An electron around a charged core in a spherical shell: local-energy bounds

In effective atomic units, H = −½∇² − 1/r acts in the 3D continuum region 0.5 < r < 1, with ψ = 0 on both walls. Bound E, the lowest level with ℓ = 2, from both sides. Levels are counted within that sector.

Bounds, including intermediate ones, are rounded outwards (lower ones down, upper ones up). Gaps and shortfalls come from the printed numbers.

Since −1/r ≥ −2, and the lowest level without it is at least 25.28, E ≥ 23.28. Removing the walls at r = 0.5 and 1 lowers every level, to the Coulomb level n = 2 + 1 = 3, so E ≥ −1²/(2·3²) ≥ −0.05556. A share 0.047 of the kinetic energy holds −1/r above its level n = 3, −(1/18)/0.047. The other 0.953 sees the empty cavity, whose lowest level exceeds 25.28, so E ≥ 0.953·25.28 − (1/18)/0.047 ≥ 22.90.

Put r = 0.5 + ½x and write the radial function as f(x)/r. On 0 < x < 1,
  Hf = [−(2 + 4x + 2x²)f″ + (10 − 2x)f]/(1 + 2x + x²).
The boundary conditions are f(0) = 0 and f(1) = 0. If f > 0 inside, E lies between the extremes of the local energy e = Hf/f (Barta). For e to stay finite, f needs f″(0) = 0 and f″(1) = 0.

Degree 4 allows:
  f = x(1 − x)(1 + x − x²) = x − 2x³ + x⁴,
  f′ = 1 − 6x² + 4x³,
  f″ = −12x + 12x²,
  (1 + 2x + x²)·Hf = 34x + 22x² − 44x³ − 10x⁴ − 2x⁵,
  e = (34 + 56x + 12x² + 2x³)/(1 + 3x + 2x² − x³ − x⁴).
Expand both polynomials in x^j(1 − x)^(4 − j):
j | numerator | denominator | ratio
0 | 34 | 1 | 34.0
1 | 192 | 7 | 27.4
2 | 384 | 17 | 22.6
3 | 330 | 16 | 20.6
4 | 104 | 4 | 26.0
The denominators are positive, so f has no other zero and e is a weighted mean of the ratios. Rows 3 and 0 prove 20.6 ≤ E ≤ 34.0.

Degree 8 does better:
  f = x(1 − x)(44 + 44x − 7x² − 47x³ + 3x⁴ + 15x⁵ − 4x⁶) = 44x − 51x³ − 40x⁴ + 50x⁵ + 12x⁶ − 19x⁷ + 4x⁸,
  f′ = 44 − 153x² − 160x³ + 250x⁴ + 72x⁵ − 133x⁶ + 32x⁷,
  f″ = −306x − 480x² + 1000x³ + 360x⁴ − 798x⁵ + 224x⁶,
  (1 + 2x + x²)·Hf = 1052x + 2096x² + 22x³ − 4058x⁴ − 1264x⁵ + 2044x⁶ + 486x⁷ − 370x⁸ − 8x⁹,
  e = (1052 + 3148x + 3170x² − 888x³ − 2152x⁴ − 108x⁵ + 378x⁶ + 8x⁷)/(44 + 132x + 125x² − 17x³ − 98x⁴ − 26x⁵ + 29x⁶ + 7x⁷ − 4x⁸).
Expand both polynomials in x^j(1 − x)^(8 − j):
j | numerator | denominator | ratio
0 | 1052 | 44 | 23.909
1 | 11564 | 484 | 23.893
2 | 54662 | 2281 | 23.964
3 | 143152 | 5969 | 23.983
4 | 224778 | 9392 | 23.933
5 | 214896 | 8996 | 23.888
6 | 121376 | 5072 | 23.931
7 | 36864 | 1536 | 24.000
8 | 4608 | 192 | 24.000
Rows 5 and 7, rounded outwards, prove 23.887 ≤ E ≤ 24.000.

The next level in the sector is Δ ≈ 59.5 higher. Polynomials fitted to flatten e about a numerical solution's energy, checked exactly, give:
degree | lower | upper | gap/Δ | seconds
6 | 23.73 | 24.17 | 0.0074 | 0.008
8 | 23.931 | 23.951 | 3.4e-4 | 0.01
10 | 23.94093 | 23.94124 | 5.2e-6 | 0.02
12 | 23.941070 | 23.941092 | 3.7e-7 | 0.02

At E ≈ 23.94 the eigenfunction's series begins x − 1.16x³ − 0.917x⁴ + 1.25x⁵, and f/44 begins x − 1.16x³ − 0.909x⁴ + 1.14x⁵. The printed f of degree 8 has ⟨r⟩ ≈ 0.7537, against 0.7536 for the eigenfunction (both uncertified). Its bounds are 0.0019 Δ apart, while its mean energy is only 1.1e-8 Δ above E (from unrounded values). The comparison bounds fall short of the best upper bound by 0.011 Δ (potential's minimum), 0.40 Δ (free atom) and 0.017 Δ (shared kinetic energy).

The sector's lowest level of H + g/r is concave in g, with slope ⟨1/r⟩. Local-energy bounds put it above 25.28725 at g = 1, above 22.59398 at g = −1 and below 23.94109 at g = 0. The two chords give 1.34616 ≤ ⟨1/r⟩ ≤ 1.34711.